Temple's inequality for a quartic-plus-sextic potential in two dimensions

(a) A particle in two dimensions has H = −∇² + V with V = r⁶ + r⁴/4 (ħ²/2m = 1). E₀ is its lowest energy. Enclose E₀ from the mean and variance of H in simple states, with a proved bound on the next level.
(b) E₀ is its lowest energy with angular momentum ℓ = 1. The rest is as in (a).

Bounds are rounded outwards (lower ones down, upper ones up), and energy variances are rounded up. Gaps and percentages come from the rounded numbers as printed.

(a) The ground state has no node, so work among radial states. Here ∇²ψ = ψ″ + ψ′/r, with weight r.

Let E₁ be the next level in this sector. The harmonic potential V₀ = 4r² has levels eₙ = 2(4n + 2). Since
  V − V₀ + 14/5 = r⁶ + r⁴/4 − 4r² + 14/5 = (r² − 1)²(r² + 1) + (5/4)(r² − 6/5)² ≥ 0
min–max gives E₁ ≥ 12 − 14/5 = 46/5.

If E₁ ≥ ρ, then (H − E₀)(H − ρ) ≥ 0, so a state of mean energy η < ρ and variance σ² gives Temple's bounds η − σ²/(ρ − η) ≤ E₀ ≤ η. Take ρ = 46/5.

For ψ = φ = e^(−5r²/4), (H − 5)ψ = (r⁶ + r⁴/4 − 25r²/4)φ. Averaging over the normalized φ², ⟨rⁿ⁺²⟩/⟨rⁿ⟩ = (n + 2)/5, so ⟨r²⟩ = 2/5, ⟨r⁴⟩ = 8/25, ⟨r⁶⟩ = 48/125, ⟨r⁸⟩ = 384/625, ⟨r¹⁰⟩ = 768/625 and ⟨r¹²⟩ = 9216/3125. Then
  (ψ, (H − 5)ψ) = ⟨r⁶ + r⁴/4 − 25r²/4⟩ = 48/125 + 2/25 − 5/2 = −509/250
  ‖(H − 5)ψ‖² = ⟨r¹² + r¹⁰/2 − 199r⁸/16 − 25r⁶/8 + 625r⁴/16⟩ = 9216/3125 + 384/625 − 4776/625 − 6/5 + 25/2 = 45137/6250
so η = 5 − 509/250 = 741/250 and σ² = 45137/6250 − (509/250)² < 3.08. Thus E₀ ≥ 741/250 − 3.08/(46/5 − 741/250) > 2.470.

For ψ = (1 + 2r²/3)φ with φ = e^(−3r²/2), (H − 3)ψ = (2r⁸/3 + 7r⁶/6 − 23r⁴/4 + r² + 1/3)φ. Averaging over the normalized φ², ⟨rⁿ⁺²⟩/⟨rⁿ⟩ = (n + 2)/6, so ⟨r²⟩ = 1/3, ⟨r⁴⟩ = 2/9, ⟨r⁶⟩ = 2/9, ⟨r⁸⟩ = 8/27, ⟨r¹⁰⟩ = 40/81, ⟨r¹²⟩ = 80/81, ⟨r¹⁴⟩ = 560/243 and ⟨r¹⁶⟩ = 4480/729. Then
  ‖ψ‖² = ⟨4r⁴/9 + 4r²/3 + 1⟩ = 8/81 + 4/9 + 1 = 125/81
  (ψ, (H − 3)ψ) = ⟨4r¹⁰/9 + 13r⁸/9 − 8r⁶/3 − 61r⁴/12 + 11r²/9 + 1/3⟩ = 160/729 + 104/243 − 16/27 − 61/54 + 11/27 + 1/3 = −487/1458
  ‖(H − 3)ψ‖² = ⟨4r¹⁶/9 + 14r¹⁴/9 − 227r¹²/36 − 145r¹⁰/12 + 5161r⁸/144 − 193r⁶/18 − 17r⁴/6 + 2r²/3 + 1/9⟩ = 17920/6561 + 7840/2187 − 4540/729 − 1450/243 + 5161/486 − 193/81 − 17/27 + 2/9 + 1/9 = 27053/13122
so η = 3 + (−487/1458)/(125/81) = 6263/2250 and σ² = (27053/13122)/(125/81) − (487/2250)² < 1.29. Thus E₀ ≥ 6263/2250 − 1.29/(46/5 − 6263/2250) > 2.582.

So 2.582 ≤ E₀ ≤ 2.784, a gap of 7.4% of the zero-point energy. Numerically (uncertified) E₀ ≈ 2.7319. On the same scale the lower bounds 2.470 and 2.582 miss it by 9.6% and 5.5%, and the upper bounds 2.964 and 2.784 by 8.5% and 1.9%. By Eckart's inequality the last state has a squared overlap of at least (ρ − η)/(ρ − E₀) ≥ (14437/2250)/(46/5 − 2.582) ≥ 0.969 with the true one.

(b) Writing ψ = re^(iθ)f(r) makes f a radial function in 4 dimensions, with ∇²f = f″ + 3f′/r and weight r³.

The harmonic potential V₀ = 9r² has levels eₙ = 3(4n + 4). Since
  V − V₀ + 39/4 = r⁶ + r⁴/4 − 9r² + 39/4 = (r² − 3/2)²(r² + 1/4) + 3(r² − 7/4)² ≥ 0
min–max gives E₁ ≥ 24 − 39/4 = 57/4.

Take ρ = 57/4.

For f = φ = e^(−3r²/2), (H − 12)f = (r⁶ + r⁴/4 − 9r²)φ. Averaging over the normalized φ², ⟨rⁿ⁺²⟩/⟨rⁿ⟩ = (n + 4)/6, so ⟨r²⟩ = 2/3, ⟨r⁴⟩ = 2/3, ⟨r⁶⟩ = 8/9, ⟨r⁸⟩ = 40/27, ⟨r¹⁰⟩ = 80/27 and ⟨r¹²⟩ = 560/81. Then
  (f, (H − 12)f) = ⟨r⁶ + r⁴/4 − 9r²⟩ = 8/9 + 1/6 − 6 = −89/18
  ‖(H − 12)f‖² = ⟨r¹² + r¹⁰/2 − 287r⁸/16 − 9r⁶/2 + 81r⁴⟩ = 560/81 + 40/27 − 1435/54 − 4 + 54 = 5155/162
so η = 12 − 89/18 = 127/18 and σ² = 5155/162 − (89/18)² = 2389/324. Thus E₀ ≥ 127/18 − (2389/324)/(57/4 − 127/18) = 28115/4662 > 6.03.

For f = (1 + 2r²)φ with φ = e^(−2r²), (H − 7)f = (2r⁸ + 3r⁶/2 − 127r⁴/4 + 34r² − 7)φ. Averaging over the normalized φ², ⟨rⁿ⁺²⟩/⟨rⁿ⟩ = (n + 4)/8, so ⟨r²⟩ = 1/2, ⟨r⁴⟩ = 3/8, ⟨r⁶⟩ = 3/8, ⟨r⁸⟩ = 15/32, ⟨r¹⁰⟩ = 45/64, ⟨r¹²⟩ = 315/256, ⟨r¹⁴⟩ = 315/128 and ⟨r¹⁶⟩ = 2835/512. Then
  ‖f‖² = ⟨4r⁴ + 4r² + 1⟩ = 3/2 + 2 + 1 = 9/2
  (f, (H − 7)f) = ⟨4r¹⁰ + 5r⁸ − 62r⁶ + 145r⁴/4 + 20r² − 7⟩ = 45/16 + 75/32 − 93/4 + 435/32 + 10 − 7 = −3/2
  ‖(H − 7)f‖² = ⟨4r¹⁶ + 6r¹⁴ − 499r¹²/4 + 163r¹⁰/4 + 17313r⁸/16 − 2180r⁶ + 3201r⁴/2 − 476r² + 49⟩ = 2835/128 + 945/64 − 157185/1024 + 7335/256 + 259695/512 − 1635/2 + 9603/16 − 238 + 49 = 13281/1024
so η = 7 + (−3/2)/(9/2) = 20/3 and σ² = (13281/1024)/(9/2) − (1/3)² < 2.78. Thus E₀ ≥ 20/3 − 2.78/(57/4 − 20/3) = 42998/6825 > 6.30.

So 6.30 ≤ E₀ ≤ 6.67, a gap of 5.6% of the height above the bottom of the well. Numerically (uncertified) E₀ ≈ 6.555. On the same scale the lower bounds 6.03 and 6.30 miss it by 8.0% and 3.9%, and the upper bounds 7.06 and 6.67 by 7.7% and 1.8%. By Eckart's inequality the last state has a squared overlap of at least (ρ − η)/(ρ − E₀) ≥ (91/12)/(57/4 − 6.3) ≥ 0.953 with the true one.